Magnetization curves of an Ising model on the triangular bilayer, with J₁, J₁′, J₂ and J₃

The infinite triangular bilayer consists of the integer points (x, y, z) with z = 0 or 1, with metric R² = x² + xy + y² + z². Each site has a spin σ = ±1, and H = Σ J σᵢσⱼ, counting each pair once, with couplings labelled by symmetry class.

class | R² | example | pairs per site
1 | 1 | (0,0,0) to (1,0,0), Δz = 0 | 3
1′ | 1 | (0,0,0) to (0,0,1), Δz = ±1 | 1/2
2 | 2 | (0,0,0) to (1,0,1) | 3
3 | 3 | (0,0,0) to (1,1,0) | 3

Bound the least energy per site E₀ at each magnetization M from 0 to 1, for (J₁, J₁′, J₂, J₃) = (4, 3, −1, 1), (4, −2, 1, 1), (4, 4, 1, −1), (10, 3, 2, 1) and (8, 6, 2, 1).

With spatial averages M = ⟨σ⟩ and C = ⟨σᵢσⱼ⟩, the energy per site is E = 3J₁C₁ + (1/2)J₁′C₁′ + 3J₂C₂ + 3J₃C₃. An inequality that holds in every state of a small cluster can be averaged over all the cluster's symmetry images. That makes it a linear constraint on these moments in any configuration, periodic or not. Below, a, b, c, … are the values on a cluster's sites, in order, and brackets give the classes of their pairs. Coexisting domains of two structures attain the chord between their points (M, E). Kanamori's method proves a chord to be E₀ by writing E minus the chord as a sum of nonnegative terms.

For (4, 3, −1, 1), E = 12C₁ + (3/2)C₁′ − 3C₂ + 3C₃. A search of periodic cells suggests these structures, with moments (M, C₁, C₁′, C₂, C₃):
I: σ = −1 only where y + z ≡ 0 mod 2 (4-site cell); (0, −1/3, −1, 1/3, −1/3); E = −15/2
II: σ = −1 only at (0,0,0), (1,0,1), with periods (2,0,0), (0,2,0) (8-site cell); (1/2, 0, 0, 1/3, 0); E = −1
III: σ = +1 everywhere; (1, 1, 1, 1, 1); E = 27/2

On the pair a (0,0,0), b (0,0,1) [in class 1′], L₁ = ⟨(1−a)(1−b)⟩ = 1 − 2M + C₁′ ≥ 0.
On the rhombus a (0,0,0), b (1,0,0), c (0,1,0), d (1,1,0) [ab, ac, bc, bd, cd in class 1; ad in 3], ⟨(a+b+c+d−1)²⟩ = 5 − 8M + 10C₁ + 2C₃ ≥ 1, as the sum is odd, so L₂ = 2 − 4M + 5C₁ + C₃ ≥ 0.
On the tetrahedron a (0,0,0), b (0,1,0), c (1,1,0), d (1,0,1) [ab, bc in 1; ad, bd, cd in 2; ac in 3], ⟨(a+b+c−d−1)²⟩ = 5 − 4M + 4C₁ − 6C₂ + 2C₃ ≥ 1, so L₃ = 2 − 2M + 2C₁ − 3C₂ + C₃ ≥ 0.
Chord I–II is exact, as E − (13M − 15/2) = (3/2)L₁ + 2L₂ + L₃ ≥ 0.
On (0,0,0), (1,1,0) [in class 3], L₄ = ⟨(1−a)(1−b)⟩ = 1 − 2M + C₃ ≥ 0.
On (0,0,0), (1,0,0) [in class 1], L₅ = ⟨(1−a)(1−b)⟩ = 1 − 2M + C₁ ≥ 0.
Chord II–III is exact, as E − (29M − 31/2) = (3/2)L₁ + L₃ + 2L₄ + 10L₅ ≥ 0.

So in a field, with energy E − hM, M = 0 for 0 < h < 13, M = 1/2 for 13 < h < 29 and M = 1 for h > 29. A linear program at fixed M also bounds E₀, starting from the range that the one-site moment leaves each term alone (Fréchet's inequalities). The table gives its bound at the M of I and II as larger clusters are admitted, and the worst gap there, relative to the 15/2 by which I beats a random arrangement with the same M, which has E = 0.

M | 0 | 1/2 | gap
each term alone (Fréchet) | −39/2 | −3 | 160%
plus L on ≤ 4 sites | −15/2 | −1 | 0

For (4, −2, 1, 1), E = 12C₁ − C₁′ + 3C₂ + 3C₃. The candidates are:
IV: σ = −1 only where y ≡ 0 mod 2 (4-site cell); (0, −1/3, 1, −1/3, −1/3); E = −7
V: σ = −1 only at (0,0,0), (0,0,1), with periods (2,0,0), (0,2,0) (8-site cell); (1/2, 0, 1, 0, 0); E = −1
III: M = 1, E = 17

On the tetrahedron a (0,0,0), b (1,1,0), c (1,0,1), d (0,1,1) [cd in 1; ac, ad, bc, bd in 2; ab in 3], ⟨(a+b+c+d−1)²⟩ = 5 − 8M + 2C₁ + 8C₂ + 2C₃ ≥ 1, so L₆ = 2 − 4M + C₁ + 4C₂ + C₃ ≥ 0.
Chord IV–V is exact, as E − (12M − 7) = (9/4)L₂ + (3/4)L₆ + (1 − C₁′) ≥ 0.
On (0,0,0), (1,0,1) [in class 2], L₇ = ⟨(1−a)(1−b)⟩ = 1 − 2M + C₂ ≥ 0.
Chord V–III is exact, as E − (36M − 19) = 3L₄ + 12L₅ + 3L₇ + (1 − C₁′) ≥ 0.
So M = 0 for 0 < h < 12, M = 1/2 for 12 < h < 36 and M = 1 for h > 36. At M = 0 the linear program's bound, with Fréchet's inequalities always kept, drops from −7 to −103/7 without L₂ and −47/5 without L₆. No other single L matters there.

For (4, 4, 1, −1), E = 12C₁ + 2C₁′ + 3C₂ − 3C₃. The candidates are:
VI: σ = −1 only at (0,0,0), (1,0,1), (0,1,1), with periods (1,1,0), (−1,2,0) (6-site cell); (0, −1/3, −1, 1/3, 1); E = −8
VII: σ = −1 only where x − y − z ≡ 0 mod 3 (6-site cell); (1/3, −1/3, −1/3, 1/3, 1); E = −20/3
VIII: σ = −1 only at (0,0,0), with periods (1,1,0), (−1,2,0) (6-site cell); (2/3, 1/3, 1/3, 1/3, 1); E = 8/3
III: M = 1, E = 14

On (0,0,0), (1,0,0), (0,1,0) [all pairs in class 1], (a+b+c)² ≥ 1 gives L₈ = 1 + 3C₁ ≥ 0.
On a (0,0,0), b (1,0,0), c (0,1,0), d (0,0,1), e (1,0,1), f (0,1,1) [ab, ac, bc, de, df, ef in 1; ad, be, cf in 1′; ae, af, bd, bf, cd, ce in 2], ⟨(a+b+c+d+e+f−1)²⟩ = 7 − 12M + 12C₁ + 6C₁′ + 12C₂ ≥ 1, so L₉ = 1 − 2M + 2C₁ + C₁′ + 2C₂ ≥ 0.
Chord VI–VII is exact, as E − (4M − 8) = (1/2)L₁ + 3L₈ + (3/2)L₉ + 3(1 − C₃) ≥ 0.
On the sites of L₉, ⟨(a+b+c+d+e+f−3)²⟩ = 15 − 36M + 12C₁ + 6C₁′ + 12C₂ ≥ 1, so L₁₀ = 7 − 18M + 6C₁ + 3C₁′ + 6C₂ ≥ 0.
Chord VII–VIII is exact, as E − (28M − 16) = (1/2)L₁ + 9L₅ + (1/2)L₁₀ + 3(1 − C₃) ≥ 0.
Chord VIII–III is exact, as E − (34M − 20) = 2L₁ + 12L₅ + 3L₇ + 3(1 − C₃) ≥ 0.
So M = 0 for 0 < h < 4, M = 1/3 for 4 < h < 28, M = 2/3 for 28 < h < 34 and M = 1 for h > 34.

For (10, 3, 2, 1), E = 30C₁ + (3/2)C₁′ + 6C₂ + 3C₃. The candidates are:
IV: M = 0, E = −23/2
IX: σ = −1 only where x − y ≡ 0 mod 3 (6-site cell); (1/3, −1/3, 1, −1/3, 1); E = −15/2
V: M = 1/2, E = 3/2
X: σ = −1 only at (0,0,1), with periods (2,0,0), (0,2,0) (8-site cell); (3/4, 1/2, 1/2, 1/2, 1/2); E = 81/4
III: M = 1, E = 81/2

On a (0,0,0), b (1,0,0), c (2,0,0), d (0,1,0), e (1,1,0), f (0,2,0), g (1,0,1), k (0,1,1), l (1,1,1), add these lines, whose means follow the arrows:
  −(a + c + f + g + k + l) − 2(b + d + e) → −12M
  2(bd + be + de) + ab + ad + bc + ce + df + ef + gk + gl + kl → 15C₁
  bg + dk + el → 3C₁′
  ag + ak + bk + bl + cg + cl + dg + dl + eg + ek + fk + fl → 12C₂
  ae + bf + cd → 3C₃
Over 2⁹ states the least sum is −7, so L₁₁ = 7 − 12M + 15C₁ + 3C₁′ + 12C₂ + 3C₃ ≥ 0.
Chord IV–IX is exact, as E − (12M − 23/2) = (3/2)L₂ + 5L₈ + (1/2)L₁₁ ≥ 0.
On a (0,0,0), b (1,0,0), c (0,1,0), d (1,1,0), e (1,0,1) [ab, ac, bc, bd, cd in 1; be in 1′; ae, ce, de in 2; ad in 3], ⟨(a+b+c+d+e−2)²⟩ = 9 − 20M + 10C₁ + 2C₁′ + 6C₂ + 2C₃ ≥ 1, so L₁₂ = 4 − 10M + 5C₁ + C₁′ + 3C₂ + C₃ ≥ 0.
Chord IX–V is exact, as E − (54M − 51/2) = (3/2)L₂ + 15L₅ + (3/2)L₇ + (3/2)L₁₂ ≥ 0.
On a (1,−1,0), b (0,0,0), c (1,0,0), d (2,0,0), e (0,1,0), f (1,1,0), g (1,−1,1), k (0,0,1), l (1,0,1), m (2,0,1), o (0,1,1), p (1,1,1), add:
  −7(a + d + g + m) − 14(b + c + e + f + k + l + o + p) → −140M
  2(ab + ac + bc + be + cd + ce + cf + df + ef + gk + gl + kl + ko + lm + lo + lp + mp + op) → 36C₁
  2(bk + cl + eo + fp) → 8C₁′
  2(ak + bg + bl + bo + ck + co + cp + dp + ek + el + ep + fl + fm + fo) → 28C₂
  2(ae + bf + de + go + kp + mo) + ad + gm → 14C₃
  2(bp + fk) − 2(am + dg) → 0, in a further class 4′, with R² = 4
Over 2¹² states the least sum is −62, so L₁₃ = 31 − 70M + 18C₁ + 4C₁′ + 14C₂ + 7C₃ ≥ 0.
Chord V–X is exact, as E − (75M − 36) = (3/8)L₄ + (93/4)L₅ + (3/4)L₇ + (3/8)L₁₃ ≥ 0.
Chord X–III is exact, as E − (81M − 81/2) = (3/2)L₁ + 3L₄ + 30L₅ + 6L₇ ≥ 0.
So M = 0 for 0 < h < 12, M = 1/3 for 12 < h < 54, M = 1/2 for 54 < h < 75, M = 3/4 for 75 < h < 81 and M = 1 for h > 81. At M = 1/3 the linear program's bound drops from −15/2 to −53/6 without L₂. No other single L matters there.

For (8, 6, 2, 1), E = 24C₁ + 3C₁′ + 6C₂ + 3C₃. The candidates are:
I: M = 0, E = −10
VII: M = 1/3, E = −4
II: M = 1/2, E = 2
X: M = 3/4, E = 18
III: M = 1, E = 36

Chord I–VII is exact, as E − (18M − 10) = 3L₂ + L₈ + 3L₉ ≥ 0.
Chord VII–II is exact, as E − (36M − 16) = 3L₂ + 3L₅ + L₁₀ ≥ 0.
On a (1,0,0), b (2,0,0), c (0,1,0), d (1,1,0), e (2,1,0), f (0,2,0), g (1,2,0), k (1,0,1), l (2,0,1), m (0,1,1), o (1,1,1), p (2,1,1), r (0,2,1), s (1,2,1), add:
  −7(a + b + c + e + f + g + k + l + m + p + r + s) − 10(d + o) → −104M
  ab + ac + ad + bd + be + cd + cf + de + df + dg + eg + fg + kl + km + ko + lo + lp + mo + mr + op + or + os + ps + rs → 24C₁
  2do + ak + bl + cm + ep + fr + gs → 8C₁′
  al + am + ao + bk + bo + bp + ck + co + cr + dk + dl + dm + dp + dr + ds + el + eo + es + fm + fo + fs + go + gp + gr → 24C₂
  ae + af + bc + bg + cg + ef + kp + kr + lm + ls + ms + pr → 12C₃
Over 2¹⁴ states the least sum is −44, so L₁₄ = 11 − 26M + 6C₁ + 2C₁′ + 6C₂ + 3C₃ ≥ 0.
Chord II–X is exact, as E − (64M − 30) = L₁ + 18L₅ + L₁₄ ≥ 0.
Chord X–III is exact, as E − (72M − 36) = 3L₁ + 3L₄ + 24L₅ + 6L₇ ≥ 0.
So M = 0 for 0 < h < 18, M = 1/3 for 18 < h < 36, M = 1/2 for 36 < h < 64, M = 3/4 for 64 < h < 72 and M = 1 for h > 72. At M = 0 the linear program's bound drops from −10 to −56/5 without L₂, −54/5 without L₈ and −11 without L₉. No other single L matters there.

The searches whose results were kept took 2 s.